Bottom of the lowest band, from local energies, in a tetragonal lattice with space group P4cc

A particle in the infinite continuum has H = −∇² + V, where

V = 0.6 C₁ + 0.6 C₂ + 0.8 C₃
C₁ = cos x + cos y
C₂ = sin 2z
C₃ = sin 2x sin y sin z − sin x sin 2y sin z

The coordinates are the phases bᵢ·r of the cell's reciprocal basis, so ∇² = ∂x² + ∂y² + 0.75∂z², with energies in units of ħ²b₁²/2m. Reciprocal vectors G = (h, j, l) have integer entries, and |G|² = h² + j² + 0.75l². Bound the least energy E₀, which is measured from V's mean.

Bounds are rounded outwards (lower ones down, upper ones up). Percentages come from the printed numbers.

Term by term V ≥ −(0.6×2 + 0.6×1 + 0.8×2) = −3.4, and subdividing the cell proves V ≥ v = −1.81. To improve on E₀ ≥ −1.81, write H = (∇ + ∇S)†·(∇ + ∇S) + ε, with S real and periodic. Here ε = V + ∇²S − |∇S|² is the local energy of exp(−S). The first term is nonnegative and annihilates exp(−S), so min ε ≤ E₀ ≤ max ε (Barta).

Build S from C₁, C₂ and C₃. Each symmetrized wave C below has −∇²C = tC, so its coefficient in ∇Cᵢ·∇Cⱼ is that in CᵢCⱼ times (tᵢ + tⱼ − t)/2.

wave | t | size at most
C₁ | 1 | 2
C₂ | 3 | 1
C₃ | 5.75 | 2
C₄ = cos x cos y | 2 | 1
C₅ = cos 2z | 3 | 1
C₆ = cos 2x + cos 2y | 4 | 2
C₇ = cos x sin 2z + cos y sin 2z | 4 | 2
C₈ = cos x cos y cos 2z | 5 | 1
C₉ = sin 2x sin y cos z − sin x sin 2y cos z | 5.75 | 2
C₁₀ = cos 2x cos 2z + cos 2y cos 2z | 7 | 2
C₁₁ = cos 3x cos y + cos x cos 3y | 10 | 2
C₁₂ = sin 3x sin y sin z − sin x sin 3y sin z | 10.75 | 2
C₁₃ = sin 2x sin y cos 3z − sin x sin 2y cos 3z | 11.75 | 2
C₁₄ = cos 4z | 12 | 1
C₁₅ = cos 3x cos y cos 2z + cos x cos 3y cos 2z | 13 | 2
C₁₆ = cos 4x + cos 4y | 16 | 2
C₁₇ = cos 3x cos 3y | 18 | 1
C₁₈ = cos 4x cos 2z + cos 4y cos 2z | 19 | 2
C₁₉ = cos 4x cos 2y + cos 2x cos 4y | 20 | 2
C₂₀ = cos 3x cos 3y cos 2z | 21 | 1
C₂₁ = cos 4x cos 2y cos 2z + cos 2x cos 4y cos 2z | 23 | 2

C₁² = 1 + 2 C₄ + (1/2) C₆, so |∇C₁|² = 1 − (1/2) C₆
C₁C₂ = C₇, so ∇C₁·∇C₂ = 0
C₁C₃ = (1/2) C₁₂, so ∇C₁·∇C₃ = −C₁₂
C₂² = 1/2 − (1/2) C₁₄, so |∇C₂|² = 3/2 + (3/2) C₁₄
C₂C₃ = (1/2) C₉ − (1/2) C₁₃, so ∇C₂·∇C₃ = (3/4) C₉ + (3/4) C₁₃
C₃² = 1/4 − (1/4) C₄ − (1/4) C₅ − (1/8) C₆ + (1/4) C₈ + (1/8) C₁₀ + (1/4) C₁₁ − (1/4) C₁₅ − (1/8) C₁₆ − (1/4) C₁₇ + (1/8) C₁₈ + (1/8) C₁₉ + (1/4) C₂₀ − (1/8) C₂₁, so |∇C₃|² = 23/16 − (19/16) C₄ − (17/16) C₅ − (15/32) C₆ + (13/16) C₈ + (9/32) C₁₀ + (3/16) C₁₁ + (3/16) C₁₅ + (9/32) C₁₆ + (13/16) C₁₇ − (15/32) C₁₈ − (17/32) C₁₉ − (19/16) C₂₀ + (23/32) C₂₁

For S = s₁C₁ + s₂C₂ + s₃C₃, ε has mean −s₁² − 1.5 s₂² − 1.4375 s₃², and its terms include C₁ times 0.6 − s₁, C₂ times 0.6 − 3 s₂ and C₃ times 0.8 − 5.75 s₃.

The coefficients 0.6, 0.2 and 16/115 would make ∇²S cancel V. Tuned for a term-by-term estimate, S = 0.36 C₁ + 0.2 C₂ + 0.14 C₃ gives
ε = −0.217775 + 0.24 C₁ − 0.005 C₃ + 0.023275 C₄ + 0.020825 C₅ + 0.0739875 C₆ − 0.015925 C₈ − 0.042 C₉ − 0.0055125 C₁₀ − 0.003675 C₁₁ + 0.1008 C₁₂ − 0.042 C₁₃ − 0.06 C₁₄ − 0.003675 C₁₅ − 0.0055125 C₁₆ − 0.015925 C₁₇ + 0.0091875 C₁₈ + 0.0104125 C₁₉ + 0.023275 C₂₀ − 0.0140875 C₂₁.
The waves add up to at most 1.2710 in size, so E₀ ≥ −1.489.

Tuned for the true minimum, S = 0.38 C₁ + 0.17 C₂ + 0.11 C₃ gives
ε = −0.20514375 + 0.22 C₁ + 0.09 C₂ + 0.1675 C₃ + 0.01436875 C₄ + 0.01285625 C₅ + 0.077871875 C₆ − 0.00983125 C₈ − 0.02805 C₉ − 0.003403125 C₁₀ − 0.00226875 C₁₁ + 0.0836 C₁₂ − 0.02805 C₁₃ − 0.04335 C₁₄ − 0.00226875 C₁₅ − 0.003403125 C₁₆ − 0.00983125 C₁₇ + 0.005671875 C₁₈ + 0.006428125 C₁₉ + 0.01436875 C₂₀ − 0.008696875 C₂₁.
Subdivision proves −0.590 ≤ ε ≤ 0.54 everywhere.

Since min ε is concave in S, it can be maximized numerically, and then proved by subdivision. The listed waves join S in order of their terms' sizes in the last ε above. The shortfall is measured from the upper end of −0.3940 ≤ E₀ ≤ −0.3939, which Ritz's method and a Schur complement give in 456 fully symmetric functions (the ground state is positive, so it has that symmetry).

waves in S | rounded coefficients of C₁, C₂, C₃ | E₀ ≥ | relative shortfall | time
C₁, C₂ and C₃ | 0.38, 0.18, 0.11 | −0.588 | 49% | 0.3 s
+ C₆, C₁₂ | 0.47, 0.18, 0.12 | −0.521 | 32% | 0.3 s
+ C₉, C₁₃, C₁₄ | 0.48, 0.20, 0.12 | −0.478 | 21% | 1.2 s
+ C₄, C₅, C₁₉, C₂₀, C₂₁ | 0.49, 0.20, 0.13 | −0.450 | 14% | 0.7 s
+ C₇, C₈, C₁₀, C₁₁, C₁₅, C₁₆, C₁₇, C₁₈ | 0.50, 0.20, 0.13 | −0.430 | 9.2% | 0.8 s
+ 21 more from the previous row's ε | 0.54, 0.20, 0.14 | −0.405 | 2.8% | 1.4 s

The dual of the first row minimizes the energy over densities subject only to the uncertainty relation ⟨−∇²⟩ ≥ (1/4) ⟨C₁⟩²/⟨1 − (1/2) C₆⟩ and those for other mixtures of C₁, C₂ and C₃. These means are uncertified:

mean of | relaxed density | ground state
C₁ | −1.0 | −0.9
C₂ | −0.32 | −0.19
C₃ | −0.12 | −0.05
−∇² | 0.32 | 0.31

Second-order perturbation theory gives −0.6²×1/1 − 0.6²×(1/2)/3 − 0.8²×(1/4)/5.75 ≈ −0.4478, which is provably too low, by about 14% of |E₀|.